Second-order bounds on the electric field gradient at Br in HSiBr

HSiBr lies in the yz plane, with z pointing from Si to Br and H on the +y side. It has Si–H = 1.54 Å, Si–Br = 2.27 Å and ∠HSiBr = 95°. Ĥ is the Coulomb Hamiltonian of 12 electrons (38 more are frozen) in 9 orbitals: 15a′² 16a′² 17a′² 6a″² 18a′² 19a′² of Hartree–Fock (RHF) in cc-pVDZ, and the 3 virtual combinations closest to the STO-3G space. Its rounded integrals define a finite-basis problem, not the continuum one. Energies are in Eh, with totals counted from E(RHF) = −2861.893 Eh. The Fock levels are 15a′ −1.011 (91% on Br), 16a′ −0.664 (57% on Si), 17a′ −0.486 (52% on Br), 6a″ −0.430, 18a′ −0.430, 19a′ −0.346 (60% on Si), 7a″ 0.102 (94% on Si), 20a′ 0.251 (74% on Si) and 21a′ 0.419 (59% on Si). Percentages are uncertified weights of orbitals on atoms and, below, of vectors in excitations i → a of the RHF determinant (only the largest are listed).

ψ is the lowest of 1316 ¹A′ states (in Cs), and A is the electric field gradient at Br, Σq(3x² − r²)/r⁵ over all other charges q, about that nucleus (in a.u.). Operators are projected on these states. Enclose ⟨A⟩ in ψ with a width quadratic in the error of the trial states φ: configuration interaction truncated by excitation rank. A sharp floor under the second level may be used. Bounds are rounded outwards. Widths are taken from the printed bounds; other table entries, intermediate steps and diagnostics use unrounded values.

As exceptions, shares of the width and ratios quoted in the text come from the printed numbers. The bound s on the sine of φ's angle to ψ is rounded up.

The one-electron matrix of A has the rounded eigenvalues −9.15, −0.001, 0.01 (×4), 0.03, 4.59, 6.02, and the nuclei and frozen electrons add −0.10. Filling the unrounded ones from either end with 6 pairs gives A₋ = −18.4 ≤ A ≤ A₊ = 21.3. The second ¹A′ level (83% 6a″ → 7a″), rounded down, is β = 0.234. A verified Cholesky factorization of Ĥ − β plus a rank-one term proves that only ψ lies below it (this step needs the whole matrix, and is not timed below). Let E and a be the means in φ, r = (Ĥ − E)φ, σ = ‖r‖ and f = (A − a)φ. By Temple and Eckart, the sine of φ's angle to ψ is at most s = σ/√(σ² + (β − E)²).

For x ⊥ φ, subtracting [Ĥ, |x⟩⟨φ| − |φ⟩⟨x|] from A leaves ⟨A⟩ unchanged since ψ is an eigenstate (the hypervirial theorem). In φ, the mean becomes a′ = a − 2⟨r, x⟩ and the spread ρ = ‖f − Kx‖, where K is Ĥ − E projected off φ. Splitting ψ along and across φ then puts ⟨A⟩ between a′ ∓ 2sρ + s²(A∓ − a′ ∓ 2σ‖x‖), and solving Kx ≈ f removes the term linear in s.

CISDTQ has E = −0.0402 and σ = 0.007072, so s = 0.007072/√(0.007072² + 0.2742²) ≈ 0.0258. It has a = −0.0127, ‖f‖ = 5.931 and ⟨r, f⟩ = 3.47×10⁻⁶. On f, K has mean 0.37829 and root mean square 0.42175, so the best multiple is x = (0.37829/0.42175²) f = 2.13 f, with ρ = 5.931×√(1 − (0.37829/0.42175)²) ≈ 2.62. With x minimizing ρ among m vectors f, Kf, …:
m | ms | ρ | ‖x‖ | a′ | 2sρ | lower | upper
0 | – | 5.93 | 0 | −0.0127 | 0.306 | −0.34 | 0.31
1 | 12 | 2.62 | 12.6 | −0.0127 | 0.135 | −0.17 | 0.14
2 | 25 | 1.61 | 15.7 | −0.0118 | 0.0832 | −0.11 | 0.09
4 | 44 | 0.602 | 18.1 | −0.0121 | 0.0311 | −0.056 | 0.034
8 | 82 | 0.0959 | 18.8 | −0.0121 | 0.00494 | −0.030 | 0.008
16 | 140 | 0.00208 | 18.8 | −0.0121 | 0.000107 | −0.025 | 0.003
32 | 220 | 3.36×10⁻⁶ | 18.8 | −0.0121 | 1.73×10⁻⁷ | −0.025 | 0.003

At m = 16 the bounds are −0.0121 − 0.000107 − 0.000665×(18.39 + 0.27) and −0.0121 + 0.000107 + 0.000665×(21.31 + 0.27). The two terms in ρ are then 0.76% of the width, against 94% at m = 0. The last x is 68% 6a″ → 7a″, 11% 17a′ → 20a′ and 5.5% 18a′ → 20a′, and its largest contributions to a′ − a are 0.00016 (16a′² 17a′ 6a″ 19a′ → 7a″ 20a′² 21a′²), 0.00012 (16a′ 17a′² 6a″ 19a′ → 7a″ 20a′² 21a′²) and 7.6×10⁻⁵ (16a′² 6a″ 19a′² → 7a″ 20a′² 21a′²).

Diagonalization gives −0.0121, from which these errors are counted. Each row uses the first m within 15% of its best width, and the last column divides its width by 0.191, the distance from RHF's −0.203 to the uncertified true −0.012 (A₋ or A₊ marks a bound no better than that):
φ | dimension | σ | s | error of a | of the last a′ | width at m = 0 | m used | lower | upper | relative width
RHF | 1 | 0.204 | 0.658 | −0.19 | 0.015 | 33 | 2 | −14 | 15 | 150
CISD | 106 | 0.0530 | 0.191 | −0.033 | −0.0035 | 6.0 | 8 | −0.9 | 0.9 | 9.4
CISDT | 396 | 0.0414 | 0.150 | −0.00018 | 4.0×10⁻⁵ | 4.5 | 8 | −0.5 | 0.6 | 5.8
CISDTQ | 891 | 0.00707 | 0.0258 | −0.00063 | −3.4×10⁻⁵ | 0.65 | 16 | −0.025 | 0.003 | 0.15
CISDTQ5 | 1216 | 0.00327 | 0.0120 | 9.8×10⁻⁵ | 1.9×10⁻⁶ | 0.30 | 16 | −0.0148 | −0.0089 | 0.031

From CISD to CISDTQ5, s falls 16-fold, the plain width 20-fold and the corrected one 310-fold. The RHF value, −0.20334, is first excluded by CISDTQ, and CISDTQ5 proves that correlation in this space raises ⟨A⟩ by 0.1885 to 0.1945 a.u. ⟨A⟩ is negative, as CISDTQ5 is the first to prove. Of the uncertified shift, 0.191, changes of occupation (chiefly 16a′ −0.022, 19a′ −0.033, 7a″ +0.041, 20a′ +0.024 and 21a′ +0.024) supply −0.038. The other 0.229 is off-diagonal, A_pq times the density matrix, with its largest terms from 6a″–7a″ (2×2.68×0.0426 ≈ 0.23) and 17a′–20a′ (2×2.05×(−0.0121) ≈ −0.050).

Changing Si–H from 1.54 Å, with new orbitals, CISDTQ5 gives:
Si–H | RHF | range | s | m | ρ | a′ | lower | upper
1.30 Å | −0.17 | [−18.4, 21.3] | 0.010 | 16 | 0.0020 | 0.0129 | 0.0110 | 0.0151
1.80 Å | −0.26 | [−18.4, 21.3] | 0.015 | 16 | 0.0018 | −0.0492 | −0.0531 | −0.0446
2.10 Å | −0.33 | [−18.5, 21.4] | 0.018 | 16 | 0.0026 | −0.101 | −0.107 | −0.094
2.50 Å | −0.45 | [−18.6, 21.5] | 0.022 | 16 | 0.0047 | −0.170 | −0.180 | −0.159

So ⟨A⟩ falls at each step from 1.30 Å to 2.50 Å, and it has opposite signs at 1.30 Å and 1.54 Å.